Lower bounds from smaller clusters, for α π⁻ π⁻ μ⁻

Four point charges move in continuous three-dimensional space, with H = Σ pᵢ²/2mᵢ + Σᵢ<ⱼ qᵢqⱼ/rᵢⱼ and ħ = 1. Particles 1 to 4 are α, π⁻, π⁻, μ⁻, with charges +2, −1, −1, −1 and masses 35.28, 1.321, 1.321, 1 in muon masses, so that energies are in muonic hartree. Only Coulomb forces act, and nothing decays. E is the bottom of the spectrum, at zero total momentum, with identical particles symmetric in space. Labels such as 12 name groups of particles. Bound E by splitting H.

Bounds are rounded outwards (lower ones down, upper ones up). Gaps, and percentages of them, come from the printed numbers.

If H is split into pieces, E is at least the sum of their ground energies. An attraction −g/r with kinetic energy νk²/2, where the momentum k is conjugate to the separation, has the ground energy −g²/(2ν). An isolated pair has ν = 1/mᵢ + 1/mⱼ:
attracting pairs | g | ν | energy alone
12, 13 | 2 | 1/35.28 + 1/1.321 | −2.547
14 | 2 | 1/35.28 + 1 | −1.945

Drop the repulsions (23, 24, 34) and divide each particle's kinetic energy equally among its attractions. Rounded down, the pairs get ν₁₂ = ν₁₃ = 0.7664; ν₁₄ = 1.009, so E ≥ −½[2 × 4/0.7664 + 4/1.009] ≥ −7.202. Tuning the shares was found to gain under 1%.

At zero total momentum p₁ can be eliminated, and any combination Σcₙpₙ with cⱼ − cᵢ = 1 (and c₁ = 0) is conjugate to the separation of i and j. A semidefinite program picks
k₁₂ = p₂ + 0.02p₃ + 0.02p₄, ν₁₂ = 0.78
k₁₃ = 0.02p₂ + p₃ + 0.02p₄, ν₁₃ = 0.78
k₁₄ = 0.01p₂ + 0.01p₃ + p₄, ν₁₄ = 1.021
To three decimals, Σνk² is 0.78p₂² + 0.78p₃² + 1.022p₄² + 0.063p₂·p₃ + 0.052p₂·p₄ + 0.052p₃·p₄, and twice the kinetic energy is 0.785p₂² + 0.785p₃² + 1.028p₄² + 0.057p₂·p₃ + 0.057p₂·p₄ + 0.057p₃·p₄. Unrounded, the latter minus the former is positive semidefinite. So E ≥ −½[2 × 4/0.78 + 4/1.021] ≥ −7.088.

A triple can also keep part of a repulsion. Each takes a positive part of the kinetic form, which fixes its three ν (rounded here, with their shares of the isolated values; the rest of each is spent in triples that lack that pair). Its energy is at least inf (hφ)/φ for its Hamiltonian h and any φ > 0 (Barta). Here log φ is a polynomial of 255 terms in compactified distances, and Bernstein expansions verify the infimum. With optimized shares:
123: potential −1.18/r₁₂ − 1.18/r₁₃ + 1/r₂₃, with ν₁₂ = 0.4382 (56%), ν₁₃ = 0.4382 (56%), ν₂₃ = 0.7648 (51%). Its pair 12 alone would have −1.589, and the triple is above −1.8422.
124 (and likewise 134): potential −0.82/r₁₂ − 1/r₁₄ + 1/r₂₄, with ν₁₂ = 0.3466 (44%), ν₁₄ = 0.5132 (50%), ν₂₄ = 0.7438 (42%). Its pair 14 alone would have −0.9743, and the triple is above −0.9851.
So E ≥ −1.8422 − 2 × 0.9851 ≥ −3.813.

From above, 200 correlated Gaussians give E ≤ −3.692, in ball arithmetic. Relative to that energy:
pieces | E ≥ | gap | seconds
pairs, equal shares | −7.202 | 95% | –
pairs, mixed momenta | −7.088 | 92% | 0.04
triples | −3.813 | 3.3% | 34
Thus −3.813 ≤ E ≤ −3.692, from the row for triples. Triples close 96% of the gap that pairs leave.

The rest is uncertified. The triples' own trial energies add up to −3.778, so up to about 29% of their gap comes from bounding them, and the rest from the splitting. With the repulsions dropped, the best triples would give about −7.04. In the Gaussian state the repulsion is 1.18 (23) and 0.496 (24, 34), or 49% of the pairs' gap of 3.396. Each triple's mean in that state exceeds its bound. The last column is the loss, relative to |E|, of the best splitting without that triple and its copies.
triple | mean | excess, over all copies | loss without it
123 | −1.7941 | 0.0481 | 36%
124 (×2) | −0.9490 | 0.0722 | 50%

The relaxations' optimal ⟨1/r⟩, beside the Gaussian state's:
pairs | coupling | pairs' optimum | triples' optimum | Gaussians
12, 13 | −2 | 2.56 | 2.0 | 2.11
14 | −2 | 1.96 | 0.76 | 0.304
23 | +1 | dropped | 0.99 | 1.18
24, 34 | +1 | dropped | 0.45 | 0.248